The hyperfine ground state of a colour centre with 24 nuclei

A spin 3/2, S₁, has H = Σ A S₁·I (model values, MHz) with 6 × ¹³C (I = 1/2, A = 20), 3 × ¹³C (I = 1/2, A = 15), 6 × ¹³C (I = 1/2, A = 10), 3 × ¹³C (I = 1/2, A = 8), 3 × ¹³C (I = 1/2, A = 3), 2 × ¹³C (I = 1/2, A = −12) and 1 × ¹⁴N (I = 1, A = −50). Bound the lowest energy E₀.

Bounds are rounded outwards (lower ones down, upper ones up), term by term in the sums for δ. Errors come from the printed bounds.

E₀ is at least the sum of the minima of H's parts, and for spins a ≤ b a dot product lies between −a(b+1) and ab. Nucleus by nucleus, E₀ ≥ −6×20×(1/2)×(3/2 + 1) − 3×15×(1/2)×(3/2 + 1) − 6×10×(1/2)×(3/2 + 1) − 3×8×(1/2)×(3/2 + 1) − 3×3×(1/2)×(3/2 + 1) − 2×12×(3/2)×(1/2) − 50×(3/2)×1 = −415.5.

Call the groups' total spins S₂ to S₈. A star of bonds has no sign problem, so by Perron–Frobenius the ground state has each at its largest size, K = 6×1/2 = 3 for S₂, 3×1/2 = 3/2 for S₃, 6×1/2 = 3 for S₄, 3×1/2 = 3/2 for S₅, 3×1/2 = 3/2 for S₆, 2×1/2 = 1 for S₇ and 1 for S₈. Lieb–Mattis gives its total spin, S = |3 + 3/2 + 3 + 3/2 + 3/2 − 1 − 1 − 3/2| = 7. The collinear state gives E₀ ≤ −(3/2)×(20×3 + 15×3/2 + 10×3 + 8×3/2 + 3×3/2 + 12×1 + 50×1) = −286.5, and group by group E₀ ≥ −20×(3/2)×(3 + 1) − 15×(3/2)×(3/2 + 1) − 10×(3/2)×(3 + 1) − 8×(3/2)×(3/2 + 1) − 3×(3/2)×(3/2 + 1) − 12×(3/2)×1 − 50×(3/2)×1 = −370.5.

Slice the couplings into nested layers, each with one coupling to a sum of spins S(…):
  5 S₁·S₂ ≥ −5×(3/2)×(3 + 1) = −30
  5 S₁·S(2,3) ≥ −5×(3/2)×(9/2 + 1) = −41.25
  2 S₁·S(2,3,4) ≥ −2×(3/2)×(15/2 + 1) = −25.5
  5 S₁·S(2,3,4,5) ≥ −5×(3/2)×(9 + 1) = −75
  3 S₁·S(2…6) ≥ −3×(3/2)×(21/2 + 1) = −51.75
  −12 S₁·S₇ ≥ −12×(3/2)×1 = −18
  −50 S₁·S₈ ≥ −50×(3/2)×1 = −75
So E₀ ≥ −316.5.

The negative couplings give at least −93, and the positive ones can be treated better. Split S₁ into 3 spins 1/2, and minimize each alone. For spin 1/2 and A > 0 the ground state has every group up and the central spin down, mixed with single flip-flops. Its energy is −ΣAK/2 − δ, where the secular equation reads δ = Σ A²K/(2ΣAK + 2δ − A). Here 2ΣAK = 258 and A²K = 20²×3 = 1200, 15²×3/2 = 337.5, 10²×3 = 300, 8²×3/2 = 96, 3²×3/2 = 13.5. The right side falls with δ, so upper and lower bounds alternate, starting from half the largest A:
  δ ≤ 10 gives δ ≥ 1200/258 + 337.5/263 + 300/268 + 96/270 + 13.5/275 ≥ 4.651 + 1.283 + 1.119 + 0.355 + 0.049 = 7.457
  δ ≥ 7.457 gives δ ≤ 1200/252.914 + 337.5/257.914 + 300/262.914 + 96/264.914 + 13.5/269.914 ≤ 4.745 + 1.309 + 1.142 + 0.363 + 0.051 = 7.61
  δ ≤ 7.61 gives δ ≥ 1200/253.22 + 337.5/258.22 + 300/263.22 + 96/265.22 + 13.5/270.22 ≥ 4.7389 + 1.307 + 1.1397 + 0.3619 + 0.0499 = 7.5974
  δ ≥ 7.5974 gives δ ≤ 1200/253.1948 + 337.5/258.1948 + 300/263.1948 + 96/265.1948 + 13.5/270.1948 ≤ 4.7395 + 1.3072 + 1.1399 + 0.362 + 0.05 = 7.5986
So E₀ ≥ −93 − 3×(258/4 + 7.5986) = −309.2958.

From above, couple spins of sizes a and b to c (a ⊗ b → c), step by step. In a coupled state Sᵢ acts as gᵢS(X) (projection theorem), with g = 1 at first. Joining X to Y adds the energy G times the product S(X)·S(Y), where G = Σ A gᵢgⱼ over the bonds between them:
  Align S(1,7,8) to 7/2: g = 2/7 for spin 1 and 3/7 for spin 3/2, inner bonds −12×1.5 − 50×1.5 = −93.
  Align S(2,3,4,5) to 9: g = 1/6 for spin 3/2 and 1/3 for spin 3.
  S(1,7,8) with S(2,3,4,5), 7/2 ⊗ 9 → 11/2: product (35.75 − 15.75 − 90)/2 = −35, G = 20×(1/3)×(3/7) + 15×(1/6)×(3/7) + 10×(1/3)×(3/7) + 8×(1/6)×(3/7) = 83/14, energy −207.5; g scales by (15.75 − 35)/35.75 = −7/13 and 20/13.
  S(1…5,7,8) with S₆, 11/2 ⊗ 3/2 → 7: product (56 − 35.75 − 3.75)/2 = 8.25, G = 3×(−3/13) = −9/13, energy −297/52.
So E₀ ≤ −93 − 207.5 − 297/52 = −15923/52, with S = 7.

Diagonalizing 2306 states certifies −308.47 ≤ E₀ ≤ −308.46 MHz. Measured from the upper end, and relative to the 21.96 that it gains below the collinear state, the errors are 487% for nuclei, 283% for groups, 37% for layers, 3.8% for δ and 10% for the coupled state. At total Sᶻ = 7, ⟨Sᶻ⟩ ≈ −1.276 for S₁, 2.756 for S₂, 1.409 for S₃, 2.885 for S₄, 1.457 for S₅, 1.490 for S₆, −0.865 for S₇ and −0.857 for S₈, which add up to it apart from rounding.